Weighted cluster bounds for the Hubbard model on the frustrated diamond chain at n = 4/3

Spin-½ electrons move on an infinite one-dimensional lattice with sites A, B and C in each cell. Each cell's bonds, with the far end's cell offset in brackets, are of two types:
  α (sides): A–B, A–C, B–A(1), C–A(1), with t = 1
  β (short diagonals): B–C, with t = −0.5
Coordination numbers are 4 for A, and 3 for B and C.

  H = −Σ_bonds t T_ij + Σ_sites U d_i,

with T_ij = Σ_σ (c†_iσ c_jσ + h.c.), n_i = n_i↑ + n_i↓ and d_i = n_i↑ n_i↓. Here U = 10. There are n = 4/3 electrons per site, or 4 per cell, and e is the ground-state energy per site. How well do clusters of 2 to 8 sites, and stars, bound e from below?

Bounds are rounded outwards (lower ones down, upper ones up), and levels are rounded down unless marked “about”. Unless stated otherwise, gaps and percentages come from the printed numbers.

Single bonds. Sharing each site's terms equally among its bonds writes H − μ Σ n_i, with μ = 10.1, as a sum of two-site operators h.
  α, 4 per cell (1 = A, 2 = B): h = −T_12 + 2.5 d_1 + (10/3) d_2 − 2.525 n_1 − (101/30) n_2. Its covalent and two ionic singlets form [[−707/120, −√2, −√2], [−√2, −2.55, 0], [−√2, 0, −3.4]]. With N = 0 to 4 electrons the lowest levels are 0, −4.0308, −6.9181, −6.9209 and −5.95.
  β, 1 per cell (1 = B, 2 = C): h = 0.5 T_12 + (10/3)(d_1 + d_2) − (101/30)(n_1 + n_2). Its covalent and even ionic singlets form [[−101/15, 1], [1, −3.4]]. The levels are 0, −58/15, −76/15 − (1/3)√34 ≥ −7.0104, −109/15 and −6.8.
A cell has ⟨Σ n_i⟩ = 4, so e ≥ [4 × (−6.9209) − 7.2667 + 10.1 × 4]/3 ≥ 1.8165.

Stars. Give each site its own terms, with μ = 9.5, and half of each of its bonds. Its neighbours then enter through a single orbital 2, with hopping ½√(Σt²).
  A: Σt² = 4 × 1², so h = −T_12 + 10 d_1 − 9.5 n_1, with lowest levels 0, −4.75 − 0.25√377 ≥ −9.6042, −10.7978, −9.25 − 0.25√17 ≥ −10.2808 and −9 for N = 0 to 4.
  B and C: Σt² = 2 × 1² + 0.5², so h = −0.75 T_12 + 10 d_1 − 9.5 n_1, with lowest levels 0, −4.75 − 0.25√370 ≥ −9.5589, −10.4075, −9.25 − 0.25√10 ≥ −10.0406 and −9 for N = 0 to 4.
So e ≥ [−10.7978 + 2 × (−10.4075) + 9.5 × 4]/3 ≥ 2.1290.

Upper bounds come from trial states. Uncorrelated sites, filled at random so as to minimize just the on-site terms, have energy 10/3. A Hartree–Fock state (local spins up to 0.38, hardly any net spin) gives e ≤ 2.6542. Matrix-product states of bond dimension 16 and 40 give e ≤ 2.4092 and 2.4055. A gap is the distance from a lower bound to 2.4055, relative to the energy 10/3 − 2.4055 ≈ 0.9278 gained over the uncorrelated sites.

Anderson's clusters. Averaging a ground state over the lattice's symmetries keeps its energy and gives equivalent terms equal means. The equivalent sites are B ~ C. So if a cluster operator h has the same total coefficient, for each type of term, as one cell of H − μ Σ n_i, then 3e − 4μ = ⟨h⟩, which is at least the lowest level λ of h over all sectors of particle number and Sᶻ. Each bound has its own best μ, and a cluster's means refer to a mixture of the lowest states of h with the right density. The table gives the lower bound on e when each total is shared equally, and when the shares are optimized. Sites are named by position, so B1 is site B of cell 1.
row | sites | shape | bonds | largest sector | equal weights | optimized | gap | seconds
(a) | A0 B0 C0 | triangle | 2α 1β | 9 | 1.8912 | 1.8912 | 55% | <0.1
(b) | A0 B0 C0 A1 | two triangles | 4α 1β | 36 | 2.2937 | 2.2937 | 12% | <0.1
(c) | A0 B0 C0 A1 B1 | two triangles, one dangling site | 5α 1β | 100 | 2.2615 | 2.3112 | 10% | 0.3
(d) | A0 B0 C0 A1 B1 C1 | three triangles | 6α 2β | 400 | 2.2555 | 2.3257 | 8.6% | 0.5
(e) | A0 B0 C0 A1 B1 C1 A2 | four triangles | 8α 2β | 1225 | 2.3434 | 2.3713 | 3.7% | 1
(f) | A0 B0 C0 A1 B1 C1 A2 B2 | four triangles, one dangling site | 9α 2β | 4900 | 2.3225 | 2.3742 | 3.4% | 7
With equal weights (c), (d) and (f) each lose to some smaller cluster. Optimized, (e) with 7 sites beats every equal-weight row.

Number the sites as listed, from 1. Row (c) has bonds α 12 13 24 34 45, β 23. Its optimized weights, at μ = 8.72, round to
  h = −1.54(T_12 + T_13)/2 − 1.98(T_24 + T_34)/2 − 0.48 T_45 + 0.5 T_23 + 3.7 d_1 + 6.3 d_4 + 18.04(d_2 + d_3)/2 + 1.96 d_5 − 3.16 n_1 − 5.56 n_4 − 15.59(n_2 + n_3)/2 − 1.85 n_5.
With 0, 1, 2, … electrons the lowest levels are about 0.00, −8.30, −16.56, −22.22, −25.56, −27.45, −27.946, −27.946, −27.55, −25.39, −22.32. The proved minimum gives e ≥ [−27.9464 + 8.72 × 4]/3 = 2.3112.

Row (d) has bonds α 12 13 24 34 45 46, β 23 56. Its optimized weights, at μ = 9.31, round to
  h = −0.93(T_12 + T_13)/2 − 1.98(T_24 + T_34)/2 − 1.09(T_45 + T_46)/2 + 0.51 T_23 − 0.01 T_56 + 2.12 d_1 + 7.88 d_4 + 16.63(d_2 + d_3)/2 + 3.37(d_5 + d_6)/2 − 1.94 n_1 − 7.37 n_4 − 15.14(n_2 + n_3)/2 − 3.48(n_5 + n_6)/2.
The levels are about 0.00, −8.70, −16.78, −23.39, −25.49, −27.49, −29.15, −29.99, −30.263, −30.217, −29.98, −28.39, −25.86. The proved minimum gives e ≥ [−30.2627 + 9.31 × 4]/3 ≥ 2.3257.

Row (f) has bonds α 12 13 24 34 45 46 57 67 78, β 23 56. In its certificate, at μ = 8.88, h is the sum over rows of the coefficient times the average of the operators.
operators | equal share | mean at equal shares (uncertified) | optimized coefficient, rounded
T_ij on α bonds, total −4:
  T_12, T_13 | 2/9 | 0.92 | −0.54
  T_24, T_34 | 2/9 | 0.65 | −1.25
  T_45, T_46 | 2/9 | 0.74 | −1.36
  T_57, T_67 | 2/9 | 0.78 | −0.74
  T_78 | 1/9 | 0.72 | −0.11
T_ij on β bonds, total 0.5:
  T_23 | 1/2 | −0.95 | 0.23
  T_56 | 1/2 | −0.93 | 0.27
d_i on A, total 10:
  d_1 | 1/3 | 0.40 | 1.23
  d_4 | 1/3 | 0.41 | 6.74
  d_7 | 1/3 | 0.38 | 2.03
d_i on B and C, total 20:
  d_2, d_3 | 2/5 | 0.39 | 9.02
  d_5, d_6 | 2/5 | 0.36 | 10.58
  d_8 | 1/5 | 0.14 | 0.4
n_i on A, total −8.88:
  n_1 | 1/3 | 1.38 | −1.03
  n_4 | 1/3 | 1.38 | −6.09
  n_7 | 1/3 | 1.35 | −1.76
n_i on B and C, total −17.76:
  n_2, n_3 | 2/5 | 1.37 | −8.01
  n_5, n_6 | 2/5 | 1.35 | −9.38
  n_8 | 1/5 | 1.14 | −0.37
The levels are about 0.00, −6.76, −11.81, −16.50, −20.70, −24.35, −26.22, −27.35, −27.80, −28.22, −28.398, −28.397, −28.31, −27.69, −26.89, −25.39, −23.28. The proved minimum gives e ≥ [−28.3981 + 8.88 × 4]/3 ≥ 2.3739. A separate certificate, not shown, has less rounded coefficients, and its own minimum over all particle numbers gives 2.3742. Equal weights let ⟨T_12⟩ exceed ⟨T_24⟩ by 0.27, and the optimum brings both to about 0.73.

Reweighting (f) gains 0.0517, or 62% of its gap at equal weights. By the unrounded bounds of separate runs, reweighting only d_i gives 35% of that gain, only n_i gives 32% and only T_ij gives 21%. Reweighting all but d_i gives 49%, all but n_i gives 54% and all but T_ij gives 45%.

The gap 0.0313 of (f) splits among the terms of H by the difference of their uncertified means:
term | coefficient per site | mean in the bound | in the best trial state | part of the gap
T_ij on α bonds | −4/3 | 0.72763 | 0.69877 | 0.0385
T_ij on β bonds | 1/6 | −0.88875 | −0.86934 | 0.0032
d_i on A | 10/3 | 0.37856 | 0.41079 | 0.1074
d_i on B and C | 20/3 | 0.33460 | 0.31691 | −0.1179
These approximate parts add up to 0.0312.

Result: 2.3742 ≤ e ≤ 2.4055, a gap of 3.4%. The lower bound comes from the separate certificate for row (f). The best mean-field energy found, 2.6542, is too high by 0.2487 to 0.2800.